Nine spin-½ electrons on Haldane's sphere at 2l = 8 with Coulomb repulsion, total spin 1/2

N = 9 spin-½ electrons share the 9 orbitals of one Landau level on a sphere, a finite shell with l = 4. That is the value 2l = N − 1 of the ferromagnetic ν = 1 state. With n_m the number of pairs of angular momentum 2l − m (spin triplets for odd m, singlets otherwise), and Haldane's pseudopotentials V_m as coefficients,
H = 0.9872 n₀ + 0.5085 n₁ + 0.3937 n₂ + 0.3394 n₃ + 0.308 n₄ + 0.2883 n₅ + 0.2757 n₆ + 0.2682 n₇ + 0.2647 n₈.
These are the rounded values for 1/r (in units of e²/εℓ) in the n = 0 Landau level, with r the chord in magnetic lengths ℓ and radius √4. There is no neutralizing background. Bound the lowest energy E with total spin S = 1/2.

Bounds are rounded outwards (lower ones down, upper ones up), and the certificate's constant down. Gaps come from the printed numbers, and the shares of the excess are rounded to sum to 100%.

The 9 numbers n_m ≥ 0 sum to 36, of which S(S + 1)/2 + 3N(N − 2)/8 = 24 are triplets. Spread evenly over the pair states they give 16.473, the mean energy of all 8,820 states with S = S_z = 1/2. The best S = 1/2 vector in 1,070 occupation states (0.1 s) gives E ≤ 14.696. Gaps to the upper bound are given as shares of the 1.777 gained below that mean.

Minimizing ⟨H⟩ over mean n_m, under conditions that every state obeys, bounds E from below. The rank-k density multipole has the square G_k = 9 + 2 Σ R_k(m) n_m ≥ 0, where the 6j symbol in R_k(m) = 9(−1)^m{4 4 8−m; 4 4 k} makes it a polynomial in x = (8 − m)(9 − m)/40 − 1: R₁ = x, R₂ = (120 x² + 3 x − 40)/77. The spin density gives G′_k = 27 + 2 (Σ_triplet − 3 Σ_singlet) R_k n_m ≥ 0.
With G₁ alone, the minimum 13.104 has n₁ = 18/13, n₂ = 12 and n₃ = 294/13, where R₁ ≈ 0.400, 0.050, −0.250 and G₁ = 0.
With G₁ and G₂ alone, the minimum 13.991 has n₁ = 10, n₂ = 12, n₃ = 6 and n₇ = 8, where R₂ ≈ −0.255, −0.514, −0.432, 0.850 and G₁ = G₂ = 0.
With G₁, …, G₃ alone, the minimum 14.147 has n₁ = 145/11, n₂ = 263/33, n₄ = 26/11, n₅ = 119/11 and n₆ = 5/3, where R₃ ≈ −0.509, −0.155, 0.474, 0.248, −0.217 and G₁ = G₂ = G₃ = 0.
With G₁, …, G₄ alone, the minimum 14.179 has n₁ ≈ 14.65, n₂ = 7/3, n₃ ≈ 4.97, n₄ = 7, n₅ = 434/99 and n₈ = 8/3, where R₄ ≈ −0.392, 0.360, 0.290, −0.233, −0.474, 1.000 and G₁ = G₂ = G₃ = G₄ = 0.
Each row gives the bound, and the multipole that its minimum violates most (relative to its constant term), both from unrounded n_m.
conditions | E ≥ | gap | worst multipole | time
G_k, k ≤ 1 | 13.104 | 90% | G₂ = −24 | <1 ms
G_k, k ≤ 2 | 13.991 | 40% | G₃ = −12 | <1 ms
G_k, k ≤ 3 | 14.147 | 31% | G₄ = −7.4 | <1 ms
G_k, k ≤ 4 | 14.179 | 29% | G₅ = −3.9 | <1 ms
G_k, k ≤ 5 | 14.183 | 29% | G′₂ = −7.7 | <1 ms
G_k, k ≤ 6 | 14.185 | 29% | G′₂ = −4.9 | <1 ms
all G_k, G′_k | 14.185 | 29% | all ≥ 0 | 2 ms
Onsager's choice, subtracting the potential's own multipole expansion, gives 14.182 (gap 29%).

A rounded certificate for the full linear program subtracts
0.2 G₁ + 0.127 G₂ + 0.064 G₃ + 0.024 G₄ + 0.007 G₅ + 0.001 G₆
from H, leaving the constant −3.80700 and pair energies ≥ 0.49940. So E ≥ 36·0.49940 − 3.80700 ≥ 14.171. The best trial state's excess of 0.525 over that sits, by unrounded values, in G₁ (38%), G₃ (22%), G₂ (17%), G₄ (13%) and G₅ (6%), with the other 4% in smaller terms. The unrounded certificate, which isn't printed, proves the stronger 14.185.

For cubic O, O†O + OO† has no three-body part, so it constrains the n_m too. Its positivity for O = a†a†a† (T1: 18 blocks up to 3×3, 20 ms) gives 14.463 (gap 13%). Adding O = a†a†a (T2: 24 blocks up to 9×9, 50 ms) gives 14.468 (gap 13%). In all, 14.468 ≤ E ≤ 14.696, with the lower bound from the run with T2, whose own certificate isn't printed.

The mean n_m at each optimum, and the structure factor from all the unrounded n_m (uncertified):
m | x | spread evenly | linear program | + T1, T2 | best trial
0 | 0.80 | 4.53 | 0.01 | 0.83 | 1.22
1 | 0.40 | 10.00 | 14.83 | 12.81 | 12.27
2 | 0.05 | 3.47 | 0.89 | 3.06 | 3.81
3 | −0.25 | 7.33 | 8.28 | 7.26 | 6.92
4 | −0.50 | 2.40 | 5.32 | 3.86 | 3.85
5 | −0.70 | 4.67 | 0.25 | 3.18 | 3.53
6 | −0.85 | 1.33 | 5.36 | 3.33 | 2.56
7 | −0.95 | 2.00 | 0.64 | 0.75 | 1.28
8 | −1.00 | 0.27 | 0.42 | 0.93 | 0.55
G_k/9 for k = 1, …, 8, linear program: 0, 0, 0, 0, 0, 0, 1.35, 1.63.
+ T1, T2: 0.00, 0.12, 0.11, 0.26, 0.35, 0.55, 0.74, 1.31.
Best trial: 0.11, 0.08, 0.20, 0.32, 0.47, 0.63, 0.81, 1.03.

The same conditions, spin by spin:
S | E ≥ | E ≤
1/2 | 14.468 | 14.696
3/2 | 14.432 | 14.574
5/2 | 14.373 | 14.449
7/2 | 14.290 | 14.319
9/2 | 14.183 | 14.184
So the ground state has S = 9/2.